Two strictly correlated electrons in a dot of 12 squares

In the continuous plane, the density ρ is constant on unit squares, listed with their lowest corners: A (3,0) 0.15, B (2,1) 0.2, C (3,1) 0.25, D (0,2) 0.1, E (1,2) 0.15, F (2,2) 0.1, G (3,2) 0.05, H (4,2) 0.15, J (5,2) 0.25, K (1,3) 0.2, L (2,3) 0.15, M (2,4) 0.25. Pairs at distance d repel with w = 1/d. V is the least mean repulsion of any plan, a joint distribution of the 2 positions with density ρ.

Bounds on V are rounded outwards (lower ones down, upper ones up). Gaps come from the printed numbers.

With ∫rρ = (5.95, 5.1) and ∫r²ρ ≈ 37.033, the mean d² of a pair is at most 2(37.033 − 61.413/2) ≈ 12.65, which would need a fixed centre of mass. As w is falling and convex in d², V ≥ 0.281.

A plan on cell centres becomes a continuous one, with the same distances, when all particles slide together across their cells. This one gives V ≤ 0.318:
probability | cells | d² | repulsion, rounded
0.15 | AL | 10 | 0.316
0.05 | BJ | 10 | 0.316
0.15 | BM | 9 | 0.333
0.15 | CK | 8 | 0.354
0.1 | CM | 10 | 0.316
0.05 | DG | 9 | 0.333
0.05 | DH | 16 | 0.250
0.05 | EH | 9 | 0.333
0.1 | EJ | 16 | 0.250
0.1 | FJ | 9 | 0.333
0.05 | HK | 10 | 0.316

For a lower bound, take any plan and round each coordinate up or down at random, independently and without bias, to a mesh of spacing h. That adds a variance of h²/6 on average, so if w″ ≤ κ the repulsion rises by at most κh²/6 for each pair and axis, or κh²/3 in all. Lowering 1/d to (3c² − d²)/(2c³) for d < c makes κ = 2/c³. Whatever the plan, each cell's weight goes equally to its corners, giving node occupations m. So for any potential u on the nodes, the rounded plan costs at least the mesh bound, Σmu + min(repulsion − Σu), minimized over all their configurations. For h = 1 and c = 3.3, with an optimal u rounded:
y = 0, x = 3, 4: m = 0.0375, 0.0375; u = 0.042, 0.029
y = 1, x = 2, 3, 4: m = 0.05, 0.15, 0.1; u = 0.107, 0.121, 0.083
y = 2, x = 0, 1, 2, 3, 4, 5, 6: m = 0.025, 0.0625, 0.1125, 0.15, 0.1125, 0.1, 0.0625; u = 0.006, 0.076, 0.149, 0.184, 0.142, 0.073, 0
y = 3, x = 0, 1, 2, 3, 4, 5, 6: m = 0.025, 0.1125, 0.15, 0.075, 0.05, 0.1, 0.0625; u = 0.014, 0.083, 0.156, 0.17, 0.15, 0.08, 0.007
y = 4, x = 1, 2, 3: m = 0.05, 0.15, 0.1; u = 0.049, 0.108, 0.122
y = 5, x = 2, 3: m = 0.0625, 0.0625; u = 0.035, 0.043
Rounded down, Σmu is 0.2045 and the minimum is 0.0859, with particles at (2, 2) and (4, 3).

Finer meshes, with upper bounds from sliding plans across cells of side h (the best of which stands for V in gap/V), give
h | nodes | c | mesh bound | κh²/3, rounded up | V ≥ | V ≤ | gap/V | time
1 | 24 | 3.3 | 0.290 | 0.019 | 0.271 | 0.318 | 15% | 0.02 s
1/2 | 71 | 3.2 | 0.2986 | 0.0051 | 0.2935 | 0.3088 | 5.0% | 0.03 s
1/3 | 142 | 3.1 | 0.3011 | 0.0025 | 0.2986 | 0.3072 | 2.8% | 0.06 s
1/4 | 237 | 3.1 | 0.3016 | 0.0014 | 0.3002 | 0.3065 | 2.1% | 0.1 s
1/6 | 499 | 3.1 | 0.3018 | 0.0007 | 0.3011 | 0.3060 | 1.6% | 0.4 s
1/8 | 857 | 3 | 0.30321 | 0.00039 | 0.30282 | 0.30582 | 0.98% | 2 s

Averages over the finest plan (uncertified):
one electron in | its partner's position | distance
A, around (3.5, 0.5) | (2.5, 3.5) | 3.2
B, around (2.5, 1.5) | (3.5, 4.0) | 3.2
C, around (3.5, 1.5) | (1.8, 4.0) | 3.1
D, around (0.5, 2.5) | (3.8, 2.5) | 3.3
E, around (1.5, 2.5) | (5.0, 2.5) | 3.5
F, around (2.5, 2.5) | (5.3, 2.4) | 3.3
G, around (3.5, 2.5) | (0.4, 2.5) | 3.2
H, around (4.5, 2.5) | (1.2, 2.6) | 3.4
J, around (5.5, 2.5) | (2.1, 2.4) | 3.5
K, around (1.5, 3.5) | (4.0, 1.7) | 3.2
L, around (2.5, 3.5) | (3.6, 0.6) | 3.2
M, around (2.5, 4.5) | (2.9, 1.4) | 3.2